Bounds from closed walks for the mass-imbalanced Hubbard model on the Laves graph at n = 1

Spin-½ electrons move on an infinite three-dimensional lattice with sites A, B, C and D in each cell. Each cell's bonds, with the far end's cell offset in brackets, are A–B, A–C, A–D, B–C(1,0,0), C–D(0,1,0), D–B(0,0,1). Each site has three bonds.

  H = Σ_bonds [−t↑ T↑_ij − t↓ T↓_ij] + Σ_sites U d_i,

with T↑_ij = c†_i↑ c_j↑ + h.c., T↓_ij = c†_i↓ c_j↓ + h.c., n_i = n_i↑ + n_i↓ and d_i = n_i↑ n_i↓. Here t↑ = 1, t↓ = 0.4 and U = 5. There is n = 1 electron per site, with any magnetization, and e is the ground-state energy per site. What do closed walks prove about e and ⟨d⟩?

Bounds are rounded outwards (lower ones down, upper ones up). Gaps come from the printed bounds, as does the percentage after “at least”, which is rounded down.

The Langer–Mattis bound. The lattice is bipartite, so averaging over particle–hole conjugation makes every ⟨n_iσ⟩ = ½. Then b_iσ = (2n_i,−σ − 1)c_iσ has {b, b†} = 1 and ⟨{c, b†}⟩ = 0, so c and b obey Pauli's principle as two orbitals would. Since d = (c†b + b†c)/4 + n_σ/2, H is quadratic in them apart from U/4 per site, and a level ε of the spin-up hopping matrix gives the block [[ε, 25/28], [25/28, 0]] for spin up and 0.4 times that for spin down, with U shared in the ratio of the hoppings. Filling the negative levels gives
  e ≥ 1.25 − avg √(0.49ε² + 1.5625),
where avg is the mean over that matrix's spectrum. The Fermi sea of the mean hopping in a staggered magnetic field ±Δ has ⟨d_i⟩ = ¼ − m_i², m_i being its staggered shift of ⟨n_i↑⟩. With |U|m² ≥ 2Δm − Δ²/|U|,
  e ≤ 1.25 + Δ²/5 − avg √(0.49ε² + Δ²).

At wave vector k the levels solve ε⁴ − 6ε² + (2 cos k₁ + 2 cos k₂ + 2 cos k₃ + 2 cos(k₁ + k₂ + k₃))ε + 3 − 2 cos(k₁ + k₂) − 2 cos(k₁ + k₃) − 2 cos(k₂ + k₃) = 0. Let w count the walks of j steps to each site. Then Σw², averaged over the start, is M_2j = avg ε^2j.
  From A (and likewise B, C and D), by j:
    1: 1 on B, C, D. Σw² = 3.
    2: 3 on A; 1 on B(−1,0,0), C(0,−1,0), D(0,0,−1), B(0,0,1), D(0,1,0), C(1,0,0). Σw² = 15.
    3: 5 on B, C, D; 1 on B(−1,−1,0), D(−1,0,−1), A(−1,0,0), C(0,−1,−1), A(0,−1,0), A(0,0,−1), A(0,0,1), A(0,1,0), B(0,1,1), A(1,0,0), C(1,0,1), D(1,1,0). Σw² = 87.
    4: 15 on A; 7 on 6 sites; 1 on 24 sites. Σw² = 543.
    5: 29 on 3 sites; 9 on 12 sites; 3 on A(−1,−1,−1), A(1,1,1); 2 on 9 sites; 1 on 24 sites. Σw² = 3573.
    6: 87 on A; 47 on 6 sites; 13 on 12 sites; 12 on 6 sites; 11 on 6 sites; 2 on 18 sites; 1 on 30 sites. Σw² = 24543.
So M_2 = 3, M_4 = 15, M_6 = 87, M_8 = 543, M_10 = 3573 and M_12 = 24543.

In x = ε², the square root has negative even derivatives and positive odd ones. So Gauss's quadrature overestimates its mean, and Radau's, with an extra node at x = 0, underestimates it.
  One Gauss node, at M_2: e ≥ 1.25 − √(0.49 × 3 + 1.5625) ≥ −0.4915.
  One Radau node, at M_4/M_2 = 5 with weight M_2²/M_4 = 0.6, and Δ = 2.2: 1.25 + 0.968 − (0.4) × 2.2 − (0.6)√(0.49 × 5 + 4.84) gives e ≤ −0.2820.
More nodes are zeros of the orthogonal polynomials P_(j+1) = εP_j − a_j P_(j−1), with a_j = 3, 2, 2, 2, 3.25, 79/52. Each sum is of weight × square root, and its bound is certified from unrounded values.
  Gauss, to M_6: x² − 7x + 6 = 0 at 1.00000 and 6.00000; 0.60000 × 1.43265 + 0.40000 × 2.12191 ≈ 1.70835, so e ≥ −0.4584.
  Radau, to M_8, Δ = 2.2: x² − 9x + 16 = 0 at 2.43845 and 6.56155; 0.25000 × 2.20000 + 0.46595 × 2.45659 + 0.28405 × 2.83816 ≈ 2.50083, so e ≤ −0.2828.
  Gauss, to M_10: 4x³ − 49x² + 155x − 78 = 0 at 0.61780, 4.31164 and 7.32056; 0.47123 × 1.36573 + 0.38620 × 1.91708 + 0.14257 × 2.26927 ≈ 1.70748, so e ≥ −0.4575.
  Radau, to M_12, Δ = 2.2: 26x³ − 358x² + 1363x − 1139 = 0 at 1.15853, 4.91099 and 7.69971; 0.13872 × 2.20000 + 0.39664 × 2.32544 + 0.37190 × 2.69191 + 0.09274 × 2.93477 ≈ 2.50084, so e ≤ −0.2828.
Walks of 16, 24 or 32 steps give −0.4575 ≤ e ≤ −0.2828, in <0.1 s. By Radau's rule the lower formula is at most −0.4574.

Anderson's bound instead spreads one cell of H − μN over equivalent terms of an operator h on the sites B000 A100 B100 C100 D100 D110, numbered from 1, and takes its lowest level over all particle numbers. Sites are named by position, so B100 is site B of cell (1,0,0). The best weights, at μ = 2.53, round to
  h = −1.59(T↓_14 + T↓_23 + T↓_25 + T↓_46)/4 − 0.81 T↓_24 − 3.85(T↑_14 + T↑_23 + T↑_25 + T↑_46)/4 − 2.15 T↑_24 + 1.52(d_1 + d_3 + d_5 + d_6)/4 + 18.48(d_2 + d_4)/2 − 0.84(n_1 + n_3 + n_5 + n_6)/4 − 9.28(n_2 + n_4)/2.
With 0, 1, 2, … electrons the lowest levels are about 0.00, −7.06, −10.59, −11.23, −11.58, −11.72, −11.872, −11.76, −11.66, −11.35, −10.75, −7.26, −0.24. The proved minimum gives e ≥ [−11.8719 + 2.53 × 4]/4 ≥ −0.4380.
Below, U varies, and the best bounds' gap is relative to |upper bound|. Where it is lower, the upper bound is from a state with the down spins frozen on one sublattice.
U | Langer–Mattis | cluster | upper bound | gap
1.25 | −0.8289 | −0.9336 | −0.7645 | 8.4%
2.5 | −0.6618 | −0.7182 | −0.5100 | 30%
5 | −0.4575 | −0.4380 | −0.2828 | 55%
10 | −0.2703 | −0.2199 | −0.1453 | 51%
20 | −0.1436 | −0.1069 | −0.0740 | 44%
The cluster is better at U = 5, 10 and 20. At large U the two formulas tend to −2.94/|U| and −1.47/|U|.

At U = 5, a Hartree–Fock state in a doubled cell (local spins up to 0.45, hardly any net spin, densities that differ by up to 0.12 on equivalent sites) improves the upper bound to −0.3107, so at least 15% of the gap between the two 32-step bounds lies on the upper side. Thus −0.4380 ≤ e ≤ −0.3107. The lower bound comes from the cluster, as worked above. Since e is concave in U with slope ⟨d⟩, the chord to U = 10 gives ⟨d⟩ ≥ (−0.2199 + 0.3107)/5 ≥ 0.018, and that to U = 1.25 gives ⟨d⟩ ≤ (−0.3107 + 0.8289)/3.75 ≤ 0.139. Uncertified, the lower formula's slope is 0.060, and the best trial state has 0.052.